Where the heavier nuclei go in HeH₃⁴⁺ as a piece of the triangular lattice

Sites 1–4 are fixed in the xy plane at (0,0), (1,1), (3,1) and (5,1), with x in units of 0.8 and y in units of 0.8√3. Arrangement I has He on 1; II has He on 2; III has He on 3; IV has He on 4. The other sites hold protons. An electron in ℝ³ has H = −½Δ − Σ Zᵢ/rᵢ in atomic units, Zᵢ being the 4 charges and rᵢ its distances to them. How do I, II, III and IV rank by the ground energy E, and by E + U with the nuclear repulsion U?

Bounds are rounded outwards (lower ones down, upper ones up). Differences and the percentage come from the printed bounds.

First, each one's point group, its repulsion, and the upper bound from an atomic orbital exp(−Zᵢrᵢ) on the best site:
I (Cs): U = 4/1.6 + 2/√7.68 + 1/3.2 + 2/√17.92 is in [4.00664, 4.00665]. Site 1 feels the potential 1/1.6 + 1/2.77 + 1/4.23 ≈ 1.22, and gives E ≤ −3.21.
II (Cs): U = 5/1.6 + 1/√7.68 + 2/3.2 + 1/√17.92 is in [4.34707, 4.34708]. Site 2 feels the potential 2/1.6 + 1/3.2 ≈ 1.56, and gives E ≤ −3.55.
III (Cs): U = 5/1.6 + 2/√7.68 + 1/3.2 + 1/√17.92 is in [4.39541, 4.39542]. Site 3 feels the potential 2/1.6 + 1/2.77 ≈ 1.61, and gives E ≤ −3.60.
IV (Cs): U = 4/1.6 + 1/√7.68 + 2/3.2 + 2/√17.92 is in [3.95829, 3.95830]. Site 4 feels the potential 1/1.6 + 1/3.2 + 1/4.23 ≈ 1.17, and gives E ≤ −3.16.

By Lieb's monotonicity theorem, E can't fall if none of the 6 distances shrinks. No matching of equal nuclei does that for any two of I, II, III and IV.

Write E = −k²/2. Relative to −½Δ + k²/2, each k/rᵢ has the eigenvalue 1/n on the nth shell of Sturmians (hydrogen orbitals with exponent k) about its site. Raising these to 1/(N+1) past shell N can only strengthen the attraction, and dropping them only weaken it, so finite matrices enclose E (Birman–Schwinger). The table has these enclosures, and how many of the 6 pairs they order.
N | I | II | III | IV | by E | by E+U | time
2 | [−4.54, −2.39] | [−4.57, −2.59] | [−4.57, −2.58] | [−4.54, −2.36] | 0 | 0 | 60 ms
4 | [−3.63, −2.87] | [−3.81, −3.25] | [−3.82, −3.30] | [−3.61, −2.80] | 0 | 0 | 90 ms
6 | [−3.41, −3.09] | [−3.67, −3.46] | [−3.70, −3.52] | [−3.38, −3.03] | 4 | 0 | 0.2 s
8 | [−3.35, −3.19] | [−3.629, −3.535] | [−3.658, −3.576] | [−3.30, −3.13] | 4 | 0 | 0.5 s
12 | [−3.305, −3.250] | [−3.607, −3.573] | [−3.638, −3.608] | [−3.258, −3.199] | 5 | 1 | 5.2 s

N = 12 leaves open I/IV in E, and I/II, I/IV, II/III, II/IV, III/IV in E + U. The ground state is invariant under its point group, and the same shells give a floor ρ under the second invariant level. So an invariant Gaussian trial function with variance σ² has Temple's E ≥ ⟨H⟩ − σ²/(ρ − ⟨H⟩).
I: 328 functions (9.2 s) give E ≤ ⟨H⟩ ≤ −3.283409 and σ² ≤ 0.000106; with ρ = −2.49, E(I) ≥ −3.283409 − 0.000106/0.793409 ≥ −3.28355.
II: 328 functions (8.2 s) give E ≤ ⟨H⟩ ≤ −3.593601 and σ² ≤ 0.000124; with ρ = −2.41, E(II) ≥ −3.593601 − 0.000124/1.183601 ≥ −3.59371.
III: 328 functions (10 s) give E ≤ ⟨H⟩ ≤ −3.626652 and σ² ≤ 0.000141; with ρ = −2.44, E(III) ≥ −3.626652 − 0.000141/1.186652 ≥ −3.62678.
IV: 328 functions (14 s) give E ≤ ⟨H⟩ ≤ −3.234511 and σ² ≤ 0.000107; with ρ = −2.49, E(IV) ≥ −3.234511 − 0.000107/0.744511 ≥ −3.23466.

With the best bounds above, the differences in E are II − III in [0.03294, 0.03318], I − II in [0.31005, 0.31031] and IV − I in [0.04874, 0.04904]. So III < II < I < IV. The widest enclosure is 0.038% of the least difference between III and IV, 0.391992. The differences in E + U are IV − I in [0.00038, 0.00070], II − IV in [0.02957, 0.02985] and III − II in [0.01515, 0.01541]. So I < IV < II < III. I beats IV although its nuclei repel more.